Three lower bounds compared for a cosh-type well in four-dimensional hyperbolic space

(a) A particle in four-dimensional hyperbolic space of curvature −1 has H = −∇² + V with V = 9 cosh²r − 10 sech²r + 10 sech⁴r (ħ²/2m = 1), where r is the distance from a fixed point. E₀ is its lowest energy. Bound E₀ by a solvable potential, by a factorization and by Temple's inequality.
(b) As in (a), with V = 9 cosh²r − 10 sech²r + 16 sech⁴r.

Bounds are rounded outwards (lower ones down, upper ones up), and energy variances are rounded up. Gaps, percentages and ratios of misses come from the rounded numbers as printed.

(a) The ground state has no node, so work among radial states. Here ∇²ψ = ψ″ + 3ψ′ coth r, with weight sinh³r. Put y = sech²r ∈ (0, 1], so that y′ = −2y tanh r, tanh²r = 1 − y and V = 9/y − 10y + 10y².

The Pöschl–Teller potential V₀ = −20y has levels eₙ = 9/4 − (5/2 − 2n)² for n < 5/4, and a continuum from 9/4. Since
  y(V − V₀ − 122/5) = 9 − 122y/5 + 10y² + 10y³ = 10y(y − 3/5)² + 22(y − 7/11)² + 1/11 ≥ 0
min–max gives E₀ ≥ −4 + 122/5 = 102/5.

For real W(r), integrating ‖ψ′ + Wψ‖² by parts gives H = A†A + U, with A = d/dr + W and U = V + div W − W², where div W = W′ + 3W coth r. As A†A ≥ 0, E₀ ≥ inf U, and a number lies under U if the difference can be written with no negative term. With W = (a + by) tanh r, U = 9/y + 3a − a² + (a² − 2ab + a + b − 10)y + (2ab − b² + 3b + 10)y² + b²y³, and inf U is largest near a = 6.62 and b = −3.32. For W = (20/3 − 10y/3) tanh r,
  div W = 20 + 10y/3 − 10y² and W² = 400/9 − 800y/9 + 500y²/9 − 100y³/9
  U = 9/y − 220/9 + 740y/9 − 500y²/9 + 100y³/9
  y(U − 265/12) = 9 − 1675y/36 + 740y²/9 − 500y³/9 + 100y⁴/9 = (y − 1/2)²[(1 − y)(100/3 − 100y/9) + 5/8] + (25/24)(y − 7/10)² ≥ 0
so E₀ ≥ 265/12 > 22.08.

Let E₁ be the next level in this sector. The Pöschl–Teller potential V₀ = −56y has levels eₙ = 9/4 − (11/2 − 2n)² for n < 11/4, and a continuum from 9/4. Since
  y(V − V₀ − 212/5) = 9 − 212y/5 + 46y² + 10y³ = (y − 2/5)²(50 + 10y) + 4(y − 1/2)² ≥ 0
min–max gives E₁ ≥ −10 + 212/5 = 162/5. If E₁ ≥ ρ, then (H − E₀)(H − ρ) ≥ 0, so a state of mean energy η < ρ and variance σ² gives Temple's bounds η − σ²/(ρ − η) ≤ E₀ ≤ η.

For ψ = φ = (sech r)^(11/2), (H + 55/4)ψ = (9/y + 103y/4 + 10y²)φ. Averaging over the normalized φ², ⟨yⁿ⁺¹⟩/⟨yⁿ⟩ = (n + 4)/(n + 6), so ⟨1/y²⟩ = 10/3, ⟨1/y⟩ = 5/3, ⟨y⟩ = 2/3, ⟨y²⟩ = 10/21, ⟨y³⟩ = 5/14 and ⟨y⁴⟩ = 5/18. Then
  (ψ, (H + 55/4)ψ) = ⟨9/y + 103y/4 + 10y²⟩ = 15 + 103/6 + 100/21 = 517/14
  ‖(H + 55/4)ψ‖² = ⟨81/y² + 927/2 + 180y + 10609y²/16 + 515y³ + 100y⁴⟩ = 270 + 927/2 + 120 + 53045/168 + 2575/14 + 250/9 = 695999/504
so η = −55/4 + 517/14 = 649/28 and σ² = 695999/504 − (517/14)² < 17.3. Thus E₀ ≥ 649/28 − 17.3/(162/5 − 649/28) > 21.30.

So 22.08 ≤ E₀ ≤ 23.18, a gap of 8.0% of the zero-point energy (13.8). Numerically (uncertified) E₀ ≈ 22.761. On the same scale the lower bounds 20.40, 22.08 and 21.30 miss it by 17%, 4.9% and 11%, and the upper by 3.0%. Here the factorization comes 1.461/0.681 ≈ 2.1 times closer than Temple's inequality.

(b) Put y = sech²r ∈ (0, 1], so that y′ = −2y tanh r, tanh²r = 1 − y and V = 9/y − 10y + 16y².

The Pöschl–Teller potential V₀ = −20y has levels eₙ = 9/4 − (5/2 − 2n)² for n < 5/4, and a continuum from 9/4. Since
  y(V − V₀ − 80/3) = 9 − 80y/3 + 10y² + 16y³ = (y − 7/12)²(142/15 + 16y) + (96/5)(y − 79/144)² ≥ 0
min–max gives E₀ ≥ −4 + 80/3 = 68/3.

With W = (a + by + ky²) tanh r, U = 9/y + 3a − a² + (a² − 2ab + a + b − 10)y + (2ab − 2ak − b² + 3b − k + 16)y² + (2ak + b² − 2bk + 5k)y³ + (2bk − k²)y⁴ + k²y⁵, and inf U is largest near a = 8.52, b = −9.34 and k = 3.62. For W = (17/2 − 28y/3 + 11y²/3) tanh r,
  div W = 51/2 − 5y/6 − 95y²/3 + 55y³/3 and W² = 289/4 − 2771y/12 + 2773y²/9 − 1961y³/9 + 737y⁴/9 − 121y⁵/9
  U = 9/y − 187/4 + 2641y/12 − 2914y²/9 + 2126y³/9 − 737y⁴/9 + 121y⁵/9
  y(U − 38543/1536) = 9 − 110351y/1536 + 2641y²/12 − 2914y³/9 + 2126y⁴/9 − 737y⁵/9 + 121y⁶/9 = (y − 3/4)²[(y − 5/12)²[(121/9)(y − 62/33)² + 28633/648] + 3013/62208 + 761y/3888] + (95/576)(y − 3/8)² ≥ 0
so E₀ ≥ 38543/1536 > 25.09.

The Pöschl–Teller potential V₀ = −42y has levels eₙ = 9/4 − (9/2 − 2n)² for n < 9/4, and a continuum from 9/4. Since
  y(V − V₀ − 75/2) = 9 − 75y/2 + 32y² + 16y³ = 16y(y − 1/2)² + 48(y − 83/192)² + 23/768 ≥ 0
min–max gives E₁ ≥ −4 + 75/2 = 67/2.

For ψ = φ = (sech r)^(11/2), (H + 55/4)ψ = (9/y + 103y/4 + 16y²)φ. Averaging over the normalized φ², ⟨yⁿ⁺¹⟩/⟨yⁿ⟩ = (n + 4)/(n + 6), so ⟨1/y²⟩ = 10/3, ⟨1/y⟩ = 5/3, ⟨y⟩ = 2/3, ⟨y²⟩ = 10/21, ⟨y³⟩ = 5/14 and ⟨y⁴⟩ = 5/18. Then
  (ψ, (H + 55/4)ψ) = ⟨9/y + 103y/4 + 16y²⟩ = 15 + 103/6 + 160/21 = 557/14
  ‖(H + 55/4)ψ‖² = ⟨81/y² + 927/2 + 288y + 10609y²/16 + 824y³ + 256y⁴⟩ = 270 + 927/2 + 192 + 53045/168 + 2060/7 + 640/9 = 809747/504
so η = −55/4 + 557/14 = 729/28 and σ² = 809747/504 − (557/14)² < 23.8. Thus E₀ ≥ 729/28 − 23.8/(67/2 − 729/28) > 22.84.

So 25.09 ≤ E₀ ≤ 26.04, a gap of 8.1% of the zero-point energy (11.8). Numerically (uncertified) E₀ ≈ 25.308. On the same scale the lower bounds 22.66, 25.09 and 22.84 miss it by 22%, 1.8% and 21%, and the upper by 6.2%. Here the factorization comes 2.468/0.218 ≈ 11 times closer than Temple's inequality.